A dilute three-dimensional Bose gas with one repulsive step

Spinless bosons fill space, with ħ = mass = 1 and a pair potential v(r) that is 16 up to r = 1 and 0 beyond. We bound the ground-state energy per particle, e, in the thermodynamic limit, at the densities n = 0.00002, n = 2×10⁻⁸, n = 10⁻¹¹ and n = 5×10⁻²⁰.

Bounds on e are rounded outwards (lower ones down, upper ones up), and the gaps between them come from the printed numbers. Each k² is rounded down.

Solve ∇²f = vf outwards, with sinh(κr)/r and cosh(κr)/r, κ = √v: κ = 4 gives f′/f = 3.003 at r = 1. Matching 1 − a/r gives the scattering length a = 3.003/4.003 = 0.7502. Energies marked * are in units of the dilute limit, 2πna. The mean field would give e* ≤ 7.110.

Dyson's lemma. If −∇²f + vf = k²f has f > 0 and f′ ≥ 0 up to R, then integrating along rays in the other particles' Voronoi cells gives H ≥ k²X/2, where X counts the particles with a neighbour within R. The others form a packing, so their share is at most √2/(nR³) (Hales), and e ≥ k²(1 − share)/2.

From above, take such an f with f′(b) just above 0, scaled to 1 from b on. Its product over pairs has e = (n/2)∫g(v − ½∇²ln f) (Jackson–Feenberg). The bracket is nonnegative, and as f ≤ 1 the pair distribution obeys g ≤ f²/(1 − h)², with h = n∫(1 − f²). So e ≤ e₂/(1 − h)², where e₂ = (n/2)∫(f′² + vf²).

Quantity | n = 0.00002 | n = 2×10⁻⁸ | n = 10⁻¹¹ | n = 5×10⁻²⁰
na³ | 8.44×10⁻⁶ | 8.44×10⁻⁹ | 4.22×10⁻¹² | 2.11×10⁻²⁰
R | 51 | 530 | 7000 | 4.1×10⁶
k² | 0.0000174 | 1.51×10⁻⁸ | 6.56×10⁻¹² | 3.26×10⁻²⁰
packed share | 0.533 | 0.475 | 0.4123 | 0.4104
e* ≥ | 0.0430 | 0.0420 | 0.0408 | 0.0407
b | 20 | 200 | 2000 | 1.5×10⁶
h | 0.01539 | 0.00151 | 0.0000755 | 2.12×10⁻⁷
e₂* | 1.04679 | 1.0045 | 1.0005 | 1.0000
e* ≤ | 1.0798 | 1.0076 | 1.0007 | 1.0001

Cells (Lieb–Yngvason). In Neumann cells of side ℓ, keep a share η of the kinetic energy, with gap Δ = ηπ²/(2ℓ²), and turn the rest into UX, with U = (1 − η)k²/2. In the constant state |0⟩ of p particles, let q be the chance that a pair is within R, and q₀ ≤ 1 its value without walls. Then ⟨X⟩ ≥ x = p(q/q₀)(1 − (1 − q₀)^(p−1)), and counting pairs gives ⟨X²⟩/⟨X⟩ ≤ w = min(p, p(p − 1)q[2 + (p − 2)(4q₀ + (p − 3)q)]/x). Since X ≥ X|0⟩⟨0|X/⟨X⟩, the cell's energy Eₚ is at least the smaller root of E² − (Δ + Uw)E + ΔUx, and E₁ = 0. If Eₚ ≥ μp − c up to a p at which Eₚ ≥ μp, superadditivity extends that to all p, and e ≥ μ − c/(nℓ³). The tables show a few p, and their x, w and Eₚ* use unrounded inputs.

n = 0.00002: ℓ = 47, R = 20, k² = 0.000301 and η = 0.28 give Δ* = 6.64, U* = 1.15 and q = 0.1896. Take μ* = 0.3320.
p | 2 | 4 | 6
x | 0.3792 | 1.620 | 3.022
w | 2.000 | 4.000 | 6.000
Eₚ* | 0.3364 | 1.236 | 1.999
Eₚ* − μ*p | −0.3276 | −0.092 | 0.007
The worst of all p ≤ 6 is p = 1, so e* ≥ 0.3320 − 0.332/2.07646, which certifies 0.172.

n = 2×10⁻⁸: ℓ = 580, R = 140, k² = 8.28×10⁻⁷ and η = 0.21 give Δ* = 32.7, U* = 3.47 and q = 0.04419. Take μ* = 0.6651.
p | 2 | 4 | 8 | 11
x | 0.08838 | 0.4997 | 2.078 | 3.755
w | 2.000 | 2.717 | 5.645 | 9.453
Eₚ* | 0.2546 | 1.391 | 4.983 | 7.322
Eₚ* − μ*p | −1.0756 | −1.2694 | −0.3378 | 0.0059
The worst of all p ≤ 11 is p = 4, so e* ≥ 0.6651 − 1.2694/3.90224, which certifies 0.339.

n = 10⁻¹¹: ℓ = 11000, R = 1400, k² = 8.2×10⁻¹⁰ and η = 0.14 give Δ* = 121, U* = 7.48 and q = 0.007452. Take μ* = 1.122.
p | 2 | 6 | 13 | 26 | 38
x | 0.01490 | 0.2197 | 1.109 | 4.373 | 9.001
w | 2.000 | 2.266 | 3.355 | 7.689 | 14.70
Eₚ* | 0.09931 | 1.457 | 7.229 | 25.95 | 43.46
Eₚ* − μ*p | −2.14469 | −5.275 | −7.357 | −3.222 | 0.824
The worst of all p ≤ 38 is p = 13, so e* ≥ 1.122 − 7.357/13.31, which certifies 0.569.

n = 5×10⁻²⁰: ℓ = 1.4×10⁷, R = 490000, k² = 1.91×10⁻¹⁷ and η = 0.029 give Δ* = 3100, U* = 39.3 and q = 0.0001726. Take μ* = 1.757.
p | 2 | 68 | 136 | 348 | 560
x | 0.0003452 | 0.7818 | 3.131 | 20.21 | 51.41
w | 2.000 | 2.804 | 5.235 | 23.57 | 58.90
Eₚ* | 0.01325 | 29.98 | 119.9 | 752.7 | 1676
Eₚ* − μ*p | −3.50075 | −89.496 | −119.052 | 141.264 | 692.08
The worst of all p ≤ 560 is p = 136, so e* ≥ 1.757 − 119.052/137.2, which certifies 0.889.

Result | n = 0.00002 | n = 2×10⁻⁸ | n = 10⁻¹¹ | n = 5×10⁻²⁰
e* ≥, cells reoptimized for Temple's Ux(Δ − Uw)/(Δ − Ux) | 0.151 | 0.307 | 0.553 | 0.888
best gap/upper bound | 84% | 66% | 43% | 11%